Is there a gap in a chain that penalizes one entangled pair state?

Each site of an infinite chain has the states |0⟩, |1⟩, |2⟩, |3⟩, and H = Σhᵢ, where hᵢ acts on 2 consecutive sites as P₁, the projector on
P₁: |00⟩ − 2|13⟩ − 2|21⟩ + 3|32⟩
Bound Δ, the infimum of the positive spectrum over all finite defects and domain walls between zero-energy states.

All bounds are rounded outwards (lower ones down, upper ones up). The percentage after “at least” comes from the printed bounds, and is rounded down.

Up to period 3, the repeating patterns on which no term acts are 1, 2, 3, 01, 02, 03, 011, 012, 022, 023, 031, 033 and 123.

Upper bounds. H maps a finite defect in such patterns only to other shapes and positions of it, and any positive level among these is at least Δ (z is the Bloch phase per step, tried at ±1). A search of hundreds of defects for low levels gave these examples:
- …222 1 333…, …222 00 333… and …222 32 333… form a closed class, which travels in steps of 1. On it 18H = [[8+4z+4z⁻¹,−2−2z⁻¹,−6−6z⁻¹], [−2−2z,1,3], [−6−6z,3,9]]. At z = −1 there are 2 zero modes, and the next level is 5/9.
- …111 3 222…, …111 00 222… and …111 21 222… form a closed class, which travels in steps of 1. On it 18H = [[13−6z−6z⁻¹,−2+3z⁻¹,4−6z⁻¹], [−2+3z,1,−2], [4−6z,−2,4]]. At z = 1 there are 2 zero modes, and the next level is 1/3.

On 3 sites, h₁+h₂ splits the strings on which it acts into connected classes:
000 013 021 032 130 210 320: [[2,−2,−2,3,−2,−2,3], [−2,4,4,−6,0,0,0], [−2,4,4,−6,0,0,0], [3,−6,−6,9,0,0,0], [−2,0,0,0,4,4,−6], [−2,0,0,0,4,4,−6], [3,0,0,0,−6,−6,9]]/18, eigenvalues 0 (×5), 17/18, 19/18
001 131 211 300 313 321 332 (and 1 more with this spectrum): [[1,−2,−2,0,0,3,0], [−2,4,4,0,0,−6,0], [−2,4,4,0,0,−6,0], [0,0,0,1,−2,−2,3], [0,0,0,−2,4,4,−6], [3,−6,−6,−2,4,13,−6], [0,0,0,3,−6,−6,9]]/18, eigenvalues 0 (×5), 2/3, 4/3
003 133 200 213 221 232 323: [[1,−2,0,−2,0,0,3], [−2,4,0,4,0,0,−6], [0,0,1,−2,−2,3,0], [−2,4,−2,8,4,−6,−6], [0,0,−2,4,4,−6,0], [0,0,3,−6,−6,9,0], [3,−6,0,−6,0,0,9]]/18, eigenvalues 0 (×5), 7/9, 11/9

Lower bounds. Let εₘ be the least nonzero level of m consecutive terms with open ends. Terms more than 1 apart commute, so their products are ≥ 0, and ‖h‖ ≤ 1. Squaring the block and adding its translates, as Knabe did, then gives Δ ≥ (mεₘ − 1)/(m − 1). A semidefinite program also finds a γ for which H² − γH splits into positive m-term pieces and positive distant products, so Δ ≥ γ.
m | largest matrix | εₘ ≥ | in the class of | Knabe | unknowns in the program | γ | seconds
2 | 7 | 2/3 | 001 | 1/3 | 1 | 1/3 | 0.02
3 | 28 | 0.5285 | 0011 | 0.292 | – | not run | 0.02
4 | 58 | 0.4606 | 00111 | 0.2808 | – | not run | 0.07
5 | 232 | 0.4226 | 001111 | 0.278 | – | not run | 0.3

A short certificate, checked exactly, is M = {h₁,h₂} + (1/3)h₁ + (1/3)h₂ ≥ 0, with h² = h. The anticommutators have total weight 1 at distance 1, as in H², and farther terms commute and have products ≥ 0. So the translates of M add up to at most H² − (1/3)H, and Δ ≥ 1/3. On each class of connected states on which a term acts, M is
000 013 021 032 130 210 320: eigenvalues 0 (×5), 85/324, 133/324
001 131 211 300 313 321 332 (and 1 more with this spectrum): eigenvalues 0 (×6), 8/9
003 133 200 213 221 232 323: eigenvalues 0 (×5), 7/81, 55/81

The certificate meets the last defect's level, so Δ = 1/3 exactly. The level ε₅ exceeds Δ by at least 26%.